Handy–Bessis bounds for the well 0.25x⁶ − 0.1x³ − 0.5x² − 3x

A particle on the whole line has H = p² + V, with V = 0.25x⁶ − 0.1x³ − 0.5x² − 3x and ħ = 2m = 1. Bound the lowest level, E₀.

Bounds, including derived ones, are rounded outwards (lower ones down, upper ones up). Widths come from the printed numbers.

The lowest state has no node, so μₜ = ∫xᵗψ dx are the moments of a positive measure. For a test function h, (H − E)h = R with
  R = −h″ + (0.25x⁶ − 0.1x³ − 0.5x² − 3x − E)h.
At E = E₀, ∫Rψ dx = 0. Taking h = xᵗ gives
  0.25μₜ₊₆ − 0.1μₜ₊₃ − 0.5μₜ₊₂ − 3μₜ₊₁ − Eμₜ − t(t − 1)μₜ₋₂ = 0
With μ₀ = 1, in terms of E, μ₁, μ₂, μ₃, μ₄ and μ₅,
  μ₆ = 4E + 12μ₁ + 2μ₂ + 0.4μ₃
  μ₇ = 4Eμ₁ + 12μ₂ + 2μ₃ + 0.4μ₄
  μ₈ = 8 + 4Eμ₂ + 12μ₃ + 2μ₄ + 0.4μ₅
  μ₉ = 1.6E + 28.8μ₁ + 0.8μ₂ + 0.16μ₃ + 4Eμ₃ + 12μ₄ + 2μ₅

Their Hankel matrix must be positive. For instance,
  μ₄μ₆ − μ₅² = 4Eμ₄ + 12μ₁μ₄ + 2μ₂μ₄ + 0.4μ₃μ₄ − μ₅² ≥ 0
Where that fails, some h has R > 0, which the integral above forbids at E₀. At E = −3,
  h = x⁴ − 5x³ + 5x² + 10
  h″ = 12x² − 30x + 10
  R = 0.25x¹⁰ − 1.25x⁹ + 1.25x⁸ − 0.1x⁷ + 2.5x⁶ − x⁵ + 15.5x⁴ − 31x³ − 2x² + 20
R is positive, with minimum 0.64 at x ≈ 1.24. As h > 0 too, the local energy E + R/h exceeds E, and E₀ > −3 (Barta).
At E = −0.8,
  h = x⁸ − 2x⁷ − 8x⁶ + 8x⁵ + 30x⁴ + 8x³ − 29x² − 75x − 37
  h″ = 56x⁶ − 84x⁵ − 240x⁴ + 160x³ + 360x² + 48x − 58
  R = 0.25x¹⁴ − 0.5x¹³ − 2x¹² + 1.9x¹¹ + 7.2x¹⁰ + 0.8x⁹ + 2.75x⁸ − 3.35x⁷ − 111.45x⁶ − 0.7x⁵ + 262x⁴ − 25.4x³ − 139.7x² + 3x + 28.4
R is positive, with minimum 2.7 at x ≈ 0.650. Here h changes sign at x ≈ −0.624 and 2.19. Kept only where h < 0, so that hR < 0, the test function is a trial state of energy below E, so E₀ < −0.8.
The table has the best bounds found as more moments are used, each with an exactly checked h. Diagonalization guides the search for E. The interval's width is relative to the first excitation energy, E₁ − E₀ ≈ 3.67.

moments up to | matrix size | E₀ | width | seconds
x⁶ | 4 | ≥ −3.8 | — | 0.02
x⁸ | 5 | ≥ −3.8 | — | 0.02
x¹⁰ | 6 | ≥ −2.6 | — | 0.02
x¹² | 7 | [−1.8, 0.8] | 0.71 | 0.03
x¹⁴ | 8 | [−1.8, −0.88] | 0.25 | 0.04
x¹⁶ | 9 | [−1.40, −0.95] | 0.12 | 0.04
x²⁰ | 11 | [−1.26, −1.178] | 0.022 | 0.07
x²⁴ | 13 | [−1.2046, −1.192] | 0.0034 | 0.1
x²⁸ | 15 | [−1.2020, −1.1999] | 5.7×10⁻⁴ | 0.1
x³² | 17 | [−1.20114, −1.20084] | 8.2×10⁻⁵ | 0.2
x⁴⁰ | 21 | [−1.2009329, −1.2009267] | 1.7×10⁻⁶ | 0.4

Any positive factor may multiply both the measure and the test function, which changes the recursion. With moments up to x²⁰, and factors scaled to the diagonalized state's size:

factor | E₀ | width
exp(−0.1x²) | [−1.236, −1.175] | 0.017
exp(−0.2x²) | [−1.222, −1.172] | 0.014
exp(−0.6x²) | [−1.214, −1.188] | 0.0071
exp(−0.03x⁴) | [−1.211, −1.192] | 0.0052
exp(−0.07x⁴) | [−1.2016, −1.1995] | 5.7×10⁻⁴
exp(−0.2x⁴) | ≤ −1.1974 | —

With the factor exp(−0.07x⁴),
  R = −h″ + 0.56x³h′ + (0.1716x⁶ − 0.1x³ + 0.34x² − 3x − E)h
  0.1716μₜ₊₆ − 0.1μₜ₊₃ + 0.02(28t + 17)μₜ₊₂ − 3μₜ₊₁ − Eμₜ − t(t − 1)μₜ₋₂ = 0
At E = −1.26,
  h = x⁶ − x⁵ − 6x⁴ − 4x³ + 13x² + 27.7x + 22
  h′ = 6x⁵ − 5x⁴ − 24x³ − 12x² + 26x + 27.7
  h″ = 30x⁴ − 20x³ − 72x² − 24x + 26
  R = 0.1716x¹² − 0.1716x¹¹ − 1.0296x¹⁰ − 0.7864x⁹ + 6.0308x⁸ − 0.78668x⁷ − 7.0448x⁶ + 7.36x⁵ − 9.35x⁴ − 1.31x³ + 12.76x² − 7.098x + 1.72
R is positive, with minimum 0.13 at x ≈ 1.18. Also h > 0, so E₀ > −1.26.
At E = −1.15,
  h = x⁸ − 3x⁷ − 10x⁶ + 14x⁵ + 65x⁴ + 40x³ − 130x² − 312x − 210
  h′ = 8x⁷ − 21x⁶ − 60x⁵ + 70x⁴ + 260x³ + 120x² − 260x − 312
  h″ = 56x⁶ − 126x⁵ − 300x⁴ + 280x³ + 780x² + 240x − 260
  R = 0.1716x¹⁴ − 0.5148x¹³ − 1.716x¹² + 2.3024x¹¹ + 16.274x¹⁰ − 7.916x⁹ − 50.558x⁸ + 10.4708x⁷ + 18.164x⁶ + 40.9x⁵ + 96.15x⁴ − 103.8x³ − 64.9x² + 31.2x + 18.5
R is positive, with minimum 0.59 at x ≈ 0.836. Here h changes sign at x ≈ −1.29 and 2.54, so E₀ < −1.15.

moments up to | E₀ with this factor | width | seconds
x⁶ | ≥ −2.8 | — | 0.02
x⁸ | [−2.5, 3.8] | 1.7 | 0.03
x¹⁰ | [−2.0, −0.6] | 0.38 | 0.02
x¹² | [−1.246, −0.88] | 0.10 | 0.03
x¹⁴ | [−1.228, −1.163] | 0.018 | 0.03
x¹⁶ | [−1.216, −1.195] | 0.0057 | 0.04
x²⁰ | [−1.2016, −1.1995] | 5.7×10⁻⁴ | 0.09
x²⁴ | [−1.200947, −1.200905] | 1.1×10⁻⁵ | 0.1
x²⁸ | [−1.2009333, −1.2009256] | 2.1×10⁻⁶ | 0.2
x³² | [−1.20092963, −1.20092923] | 1.1×10⁻⁷ | 0.3

Perturbation theory about the oscillator 1.44x², whose lowest state is exp(−0.6x²), multiplies that state by 1 + h₁ + h₂ + …, with
  h₁ = (29600x + 6187x² + 320x³ − 1250x⁴ − 400x⁶)/23040
Its partial sums, of the terms as rounded, compare with the best bounds on E₀ as follows.

order | energy term | sum | (sum − nearer bound)/(E₁ − E₀)
0 and 1 | 7637/11520 ≈ 0.6629 | 0.6629 | 0.51
2 | ≈ −1.8964 | −1.2335 | −0.0089
3 | ≈ 1.1402 | −0.0933 | 0.30
4 | ≈ −17.5111 | −17.6044 | −4.5
5 | ≈ 281.4587 | 263.8543 | 72

Let E* be the lowest level for V = 0.25x⁶ − 0.1x³ − 0.25x² − 3x. With test functions exp(−0.07x⁴) h,
  R = −h″ + 0.56x³h′ + (0.1716x⁶ − 0.1x³ + 0.59x² − 3x − E)h
  0.1716μₜ₊₆ − 0.1μₜ₊₃ + 0.01(56t + 59)μₜ₊₂ − 3μₜ₊₁ − Eμₜ − t(t − 1)μₜ₋₂ = 0
  μ₆ = (2500E + 7500μ₁ − 1475μ₂ + 250μ₃)/429
  μ₇ = (2500Eμ₁ + 7500μ₂ − 2875μ₃ + 250μ₄)/429
  μ₈ = (5000 + 2500Eμ₂ + 7500μ₃ − 4275μ₄ + 250μ₅)/429
At E = −0.97,
  h = x⁶ − 7.6x⁴ − 9x³ + 14.7x² + 40.5x + 30.53
  h′ = 6x⁵ − 30.4x³ − 27x² + 29.4x + 40.5
  h″ = 30x⁴ − 91.2x² − 54x + 29.4
  R = 0.1716x¹² − 1.30416x¹⁰ − 1.6444x⁹ + 6.47252x⁸ + 4.7098x⁷ − 14.399052x⁶ + 0.9x⁵ + 10.715x⁴ − 9.308x³ + 1.9717x² + 1.695x + 0.2141
R is positive, with minimum 0.029 at x ≈ 1.12. Also h > 0, so E* > −0.97.
At E = 0,
  h = x⁴ + 3x³ − x² − 14x − 7
  h′ = 4x³ + 9x² − 2x − 14
  h″ = 12x² + 18x − 2
  R = 0.1716x¹⁰ + 0.5148x⁹ − 0.1716x⁸ − 2.5024x⁷ + 1.3288x⁶ + 3.91x⁵ − 9.31x⁴ − 12.4x³ + 25.87x² + 3x + 2
R is positive, with minimum 1.9 at x ≈ −0.0559. Here h changes sign at x ≈ −0.551 and 1.98, so E* < 0.
Moments up to x³² put E* in [−0.93913657, −0.93913610], and E* − E₀ in [0.26179266, 0.26179353].